A moment bootstrap for the Hubbard model on the honeycomb lattice at n = 1

Spin-½ electrons move on an infinite two-dimensional lattice with sites A and B in each cell. Each cell's bonds, with the far end's cell offset in brackets, are A–B, B–A(1,0), B–A(0,1). Each site has three bonds.

  H = −Σ_bonds t T_ij + Σ_sites (U/2) q_i²,

with T_ij = Σ_σ (c†_iσ c_jσ + h.c.) and q_i = n_i − 1. Here t = 1 and U = 1. There is n = 1 electron per site, and e is the ground-state energy per site. Which families of operators raise the lower bound on e most?

Bounds on e are rounded outwards (lower ones down, upper ones up). Gaps and percentages come from the rounded bounds.

For any operators O_a, the matrix ⟨O_a† O_b⟩ is positive semidefinite. The expectation values (moments) of a ground state averaged over the symmetries of H, particle–hole included, obey this. So the least energy of all symmetric moments that do, and that have the given density, is a lower bound, which a sum of squares certifies. Sites are named by position, so B10 is site B of cell (1,0). The equation of motion
  [c↑(A11), H] = −[c↑(B01) + c↑(B10) + c↑(B11)] + (n↓(A11) − ½) c↑(A11)
suggests which O to try.

Positive density matrices on single bonds, kept throughout, give e ≥ −2.76040. At that optimum the amplitudes g = ⟨c†_i↑ c_j↑⟩ around a site have Σg² = 3 × 0.4983² ≈ 0.745, above Pauli's limit ⟨n↑⟩(1 − ⟨n↑⟩) = 0.500 × 0.500 ≈ 0.250. Operators are taken from windows: those of radius 0 to 3, counted in bonds, around the sites A00 B00 A01 hold 3, 8, 17 and 28 sites. Taking as O every c_i and c†_i in the largest window gives −1.55034. That optimum has Σg² = 3 × 0.2647² ≈ 0.210. The site is empty, spin up, spin down or doubly occupied with probabilities 0.038, 0.462, 0.462 and 0.038, for which Cauchy–Schwarz allows 0.462(√0.038 + √0.038)² ≈ 0.070, so no state has these moments. Adding b_iσ = (2n_i,−σ − 1)c_iσ gives −1.36158. With windows of radius 0, 1, 2 and 3 this bound is −1.88601, −1.41104, −1.37550 and −1.36158.

Upper bounds come from trial states. Uncorrelated sites, filled at random so as to minimize just the on-site terms, have energy 0. A Hartree–Fock state with no appreciable local spins and about equal densities on all sites gives e ≤ −1.32446. Separate strips holding 11/12 of the bonds, in matrix-product states of bond dimension 50, give e ≤ −1.10226. A gap is the distance from a lower bound to −1.32446, relative to the energy 1.32446 gained over the uncorrelated sites.

Each round now tries every remaining family and keeps the best. One-site operators fill the window of radius 3, and the others that of radius 2, which has 19 bonds. Here a pair i, j is a bond; a triple i, j, k is any three connected sites; l is two bonds from i; S is the spin. Adjoints and all spin components are included. The 4-site ρ is the density matrix of the sites A00 B00 A01 A10. A ground state also has ⟨[H, O]⟩ = 0, which is tried for number-conserving O of low degree whose equation needs no new moments. Trials above a size limit were skipped. Each entry is the rise of the rounded lower bound, in percent of the distance 0.03712 from −1.36158 to the upper bound, and 0 stands for anything under 0.05.
family | new moments at first | round 1 | round 2 | round 3 | round 4 | round 5 | round 6
{n_i, n_i², S_i, c†_i c_j} | 125 | 0 | 0 | 0 | 0 | 0.1 | 0.1
{c_i c_i, c_i c_j} | 45 | 0 | 0 | 0 | 0 | 0 | 0
q_i c_j | 62 | 6.5 | 1.1 | 0.4 | 0.5 | kept | kept
S_i c_j | 84 | 13.1 | kept | kept | kept | kept | kept
c†_i c_j c_j | 62 | 1.9 | 0.1 | 0.2 | 0.2 | not tried | not tried
S_i S_j | 41 | 0 | 0 | 0 | 0 | 0 | 0
S_i b_j | 84 | 6.8 | 3.2 | kept | kept | kept | kept
c†_i c_j c_k | 716 | 1.7 | not tried | not tried | not tried | not tried | not tried
q_i c_l | 128 | 1.4 | 1.4 | 2.0 | kept | kept | kept
S_i S_l | 115 | 0 | 0 | 0 | 0 | 0 | 0
4-site ρ | 105 | 2.3 | 0.3 | 0.4 | 0.3 | 0.5 | kept
⟨[H, O]⟩ = 0 | 0 | 0.2 | 0.2 | 0.2 | 0.2 | 0.2 | 0.2
Most of what q_i c_j offered in round 1 is also supplied by S_i c_j.

In the ladder each row adds to those above it. The last columns are some uncertified means at one optimum. Sums and limits use their unrounded values.
added | moments | largest matrix | seconds for this solve alone | lower bound | gap | q_i² | T_ij | S_i·S_j | Σg² | its Cauchy–Schwarz limit
bonds only | 7 | 4 | <0.1 | −2.76040 | 108% | 0.458 | 1.993 | −0.406 | 0.745 | 0.248
c_i | 16 | 28 | <0.1 | −1.55034 | 17% | 0.076 | 1.059 | −0.693 | 0.210 | 0.070
b_i | 37 | 56 | <0.1 | −1.36158 | 2.8% | 0.408 | 1.044 | −0.282 | 0.204 | 0.242
S_i c_j | 121 | 94 | 0.2 | −1.35670 | 2.4% | 0.428 | 1.047 | −0.132 | 0.206 | 0.245
S_i b_j | 268 | 132 | 0.5 | −1.35553 | 2.3% | 0.432 | 1.048 | −0.132 | 0.206 | 0.245
q_i c_l | 513 | 194 | 2 | −1.35480 | 2.3% | 0.435 | 1.048 | −0.130 | 0.206 | 0.246
q_i c_j | 693 | 232 | 3 | −1.35462 | 2.3% | 0.435 | 1.048 | −0.129 | 0.206 | 0.246
4-site ρ | 782 | 232 | 4 | −1.35444 | 2.3% | 0.436 | 1.048 | −0.127 | 0.206 | 0.246
⟨[H, O]⟩ = 0 | 782 | 232 | 5 | −1.35437 | 2.3% | 0.436 | 1.048 | −0.127 | 0.206 | 0.246
A spin with three neighbours has Σ_j S_i·S_j ≥ −1.25. In the row 'b_i', a site holds a spin with probability 0.592, which allows −0.740, yet the sum is −0.847. The later rows respect this to 0.01.

From the bound −1.35437 after round 6, leaving out c_i costs 0.09916; b_i costs 0.01341; S_i c_j costs 0.00182; q_i c_l costs 0.00079; S_i b_j costs 0.00075; q_i c_j costs 0.00023; 4-site ρ costs 0.00018; ⟨[H, O]⟩ = 0 costs 0.00007.

The gap 0.02991 of the best bound splits among the terms of H by the difference of their uncertified means:
term | coefficient per site | mean in the bound | in the best trial state | part of the gap
q_i² | 0.5 | 0.4358 | 0.5000 | 0.032
T_ij | −1.5 | 1.0482 | 1.0497 | −0.002

Result: −1.35437 ≤ e ≤ −1.32446, a gap of 2.3%.